Sum-rule bounds on the polarizability of H₂SiF⁺

H₂SiF⁺ is planar (yz), with Si–F in that order along the twofold axis z. It has Si–H = 1.47 Å, Si–F = 1.57 Å and ∠HSiF = 116°. Ĥ is the Coulomb Hamiltonian of 8 electrons (16 more are frozen) in 8 orbitals: 2b₂² 2b₁² 7a₁² 3b₂² of Hartree–Fock (RHF) in aug-cc-pVDZ, and the 4 virtual combinations spanning their coupled response to an electric field along z. Its rounded integrals define a finite-basis problem, not the continuum one. Energies are in Eh, with totals counted from E(RHF) = −389.269 Eh. The Fock levels are 2b₂ −0.944 (86% on F), 2b₁ −0.928 (94% on F), 7a₁ −0.906 (36% on Si), 3b₂ −0.789 (58% on H), v₁ −0.085, v₂ 0.013, v₃ 0.037 and v₄ 0.510. Percentages are uncertified weights of orbitals on sets of like atoms and, below, of vectors in excitations i → a of the RHF determinant (only the largest are listed).

ψ is the lowest of 492 ¹A₁ states (in C₂v). An excited state n, at ω above it, has strength s = |⟨n|Z|ψ⟩|², where Z sums the electrons' coordinates. Bound α_zz = 2Σs/ω in atomic units, from the sums m_k = Σsωᵏ, which are expectation values in ψ, and a sharp floor under ω. Bounds are rounded outwards. Widths are taken from the printed bounds; other table entries, intermediate steps and diagnostics use unrounded values.

Z takes ψ into 491 excited ¹A₁ states, as 44% 7a₁ → v₁, 33% 3b₂ → v₃ and 14% 2b₁ → v₂. The lowest (90% 7a₁ → v₁) has ω ≥ Δ = 0.564. Both ψ and Δ come from an untimed diagonalization, and are then verified. The sums are m₀ = 5.19454, m₁ = 3.22416, m₂ = 2.10028 and m₃ = 1.49645. Putting every ω at Δ gives Unsöld's α_zz ≤ 2m₀/Δ = 10.389/0.564 ≈ 18.5. The mean is a₁ = m₁/m₀ = 0.62068, so by convexity α_zz ≥ 10.389/0.62068 ≈ 16.73. With the variance b₁² = m₂/m₀ − a₁² ≈ 0.01908, the worst case is a 2×2 matrix with elements a₁, b₁ and a* that has one level at Δ. That needs a* = 0.564 + 0.01908/(0.62068 − 0.564) ≈ 0.9006, so α_zz ≤ 10.389/(0.62068 − 0.01908/0.9006) ≈ 17.33. From m₃ the true element is a₂ ≈ 1.325, and 10.389/(0.62068 − 0.01908/1.325) ≈ 17.135 is a lower bound again. In general the sums through m_2k fix k Lanczos steps, and α_zz = 2m₀/(a₁ − b₁²/(a₂ − b₂²/…)). As the derivatives of 1/ω alternate in sign, this is too low when cut off after a_k (Gauss), and too high when closed by the a* that puts a pole at Δ (Radau):
k | a_k | b_k | a* | α_zz ≥ | ≤ | width/middle
1 | 0.6207 | 0.1381 | 0.9006 | 16.73 | 17.33 | 3.5%
2 | 1.325 | 0.5429 | 1.258 | 17.135 | 17.224 | 0.52%
3 | 2.112 | 0.6243 | 1.021 | 17.183 | 17.196 | 0.076%
4 | 2.343 | 1.173 | 1.605 | 17.1883 | 17.1915 | 0.019%

The 4 steps take 0.9 ms. At k = 2, Gauss puts the rounded strengths 5.015 at 0.595 and 0.179 at 1.351, and Radau 4.086 at 0.564, 1.073 at 0.796 and 0.035 at 1.844. The uncertified spectrum's main lines are 1.76 at 0.564 (90% 7a₁ → v₁), 1.40 at 0.585 (97% 3b₂ → v₃) and 1.44 at 0.601 (85% 2b₁ → v₂). Radau's pole at Δ gives 84% of its bound, and the real level 36% of α_zz. The upper side has 38% of the unrounded slack. The oscillator strengths sum to 2m₁ = 6.45, against 8 active electrons.

For comparison, coupled Hartree–Fock with all electrons and all of aug-cc-pVDZ gives α_zz = 18.6 (uncertified). At a frequency ν < 0.564, 2/ω becomes 1/(ω − ν) + 1/(ω + ν). At k = 4, the ν² coefficient of α_zz lies in [48.88, 49.02], and α_zz(ν) in:
ν | k = 1 | k = 2 | k = 4
0.17 | [18.09, 18.96] | [18.64, 18.81] | [18.7306, 18.7392]
0.34 | [23.9, 26.6] | [25.35, 26.10] | [25.707, 25.787]
0.51 | [51.5, 88.7] | [64.1, 84.1] | [70.3, 76.6]